Delsarte–Yudin bounds for 11 particles on the sphere S³ with the flat-topped repulsion exp(−(r/1.5)³)

N = 11 classical particles lie on the unit sphere in ℝ⁴, and r is the chord between two. The energy E sums exp(−(r/1.5)³) over all 55 pairs, and E₀ is its minimum. Particles may coincide.

Bounds, including those on the energy's second difference in N, are rounded outwards (lower ones down, upper ones up). Gaps and the slack on the trial come from the printed bounds.

Write exp(−(r/1.5)³) as f(t), with t = x·y = 1 − r²/2. The zonal polynomials of S³ are P₁ = t, P₂ = (4t² − 1)/3, P₃ = 2t³ − t, P₄ = (16t⁴ − 12t² + 1)/5, P₅ = (16t⁵ − 16t³ + 3t)/3, … By the addition theorem, each structure factor S_k = 1 + (2/11) Σ_pairs P_k(t) is a sum of squares. For h = Σ c_k P_k,
E = 60.5 c₀ − 5.5 h(1) + Σ_pairs (f − h) + 5.5 Σ_(k≥1) c_k S_k,
so E₀ ≥ 60.5 c₀ − 5.5 h(1) if h ≤ f and c₁, c₂, … ≥ 0. Numerically f = 0.473 + 0.507 P₁ + 0.106 P₂ − 0.0437 P₃ − 0.0291 P₄ − 0.00821 P₅ − 0.00226 P₆ + … The negative P₃ term rules out h = f.

Linear programs find h, and interval arithmetic proves h ≤ f. The dual optimum (uncertified) gives a particle w partners at each contact point t, and its first negative S_k shows the least degree worth trying next.
degree | t (w) with w ≥ 0.01 | f(t) | lower bound | next S_k ≤ −0.002 (k ≤ 20) | seconds
1 | −0.1 (10) | 0.38 | 20.915 | S₂ = −2.2 | 0.04
2 | −0.25 (8.8), 1 (1.2) | 0.31, 1 | 21.603 | – | 0.05

The best of 300 descents puts the particles on 5 sites, to within r = 0.02: 1 site holding 3 and 4 sites holding 2. Pairs of sites lie at t = −0.327 (×4), −0.191 (×6). Its S_k start 0.014, 0.20, 4.2, 2.7, 0.90, 2.6. Its verified energy gives 21.603 ≤ E₀ ≤ 21.744. Random positions average 26.042, so the correlation energy (the amount that the upper bound saves) is 4.298. Relative to the correlation energy, the gap is 19% at degree 1 and 3.3% at 2.

A short certificate is exactly
h = 0.4479 + 0.482 P₁ + 0.07 P₂,
with h ≤ f proved on 16 subintervals. It has h(1) = 0.9999 against f(1) = 1, so E₀ ≥ 21.598. Its slack on the trial is 0.146. From unrounded values, the S_k supply 77.1% of that, including S₁ (24.7%) and S₂ (52.4%). The table shares out the rest, assigning the trial's pairs to the nearest local minimum of f − h.
t | P₁, P₂ | f | h | pairs | share of slack
−0.251 | −0.251, −0.249 | 0.3096 | 0.3095 | 48 | 22.4%
1 | 1, 1 | 1.0000 | 0.9999 | 7 | 0.5%

The same h gives E₀ ≥ 0.22395N² − 0.49995N for every N.
N | lower | trial's sites × occupancy | upper
9 | 13.640 | 4×2 + 1×1 | 13.743
10 | 17.39550 | 5×2 | 17.39962
11 | 21.598 | 1×3 + 4×2 | 21.744
12 | 26.249 | 2×3 + 3×2 | 26.447
13 | 31.348 | 3×3 + 2×2 | 31.531
With the best bounds for 11, this puts E₀(12) − 2E₀(11) + E₀(10) between 0.15 and 0.65.

Must particles come close? If all pairs have r ≥ r₀, h ≤ f is only needed there, and degree 20 gives E ≥ 21.623 for r₀ = 0.1, E ≥ 21.678 for r₀ = 0.2 and E ≥ 21.759 for r₀ = 0.3. The last exceeds the upper bound, so every ground state has a pair with r < 0.3.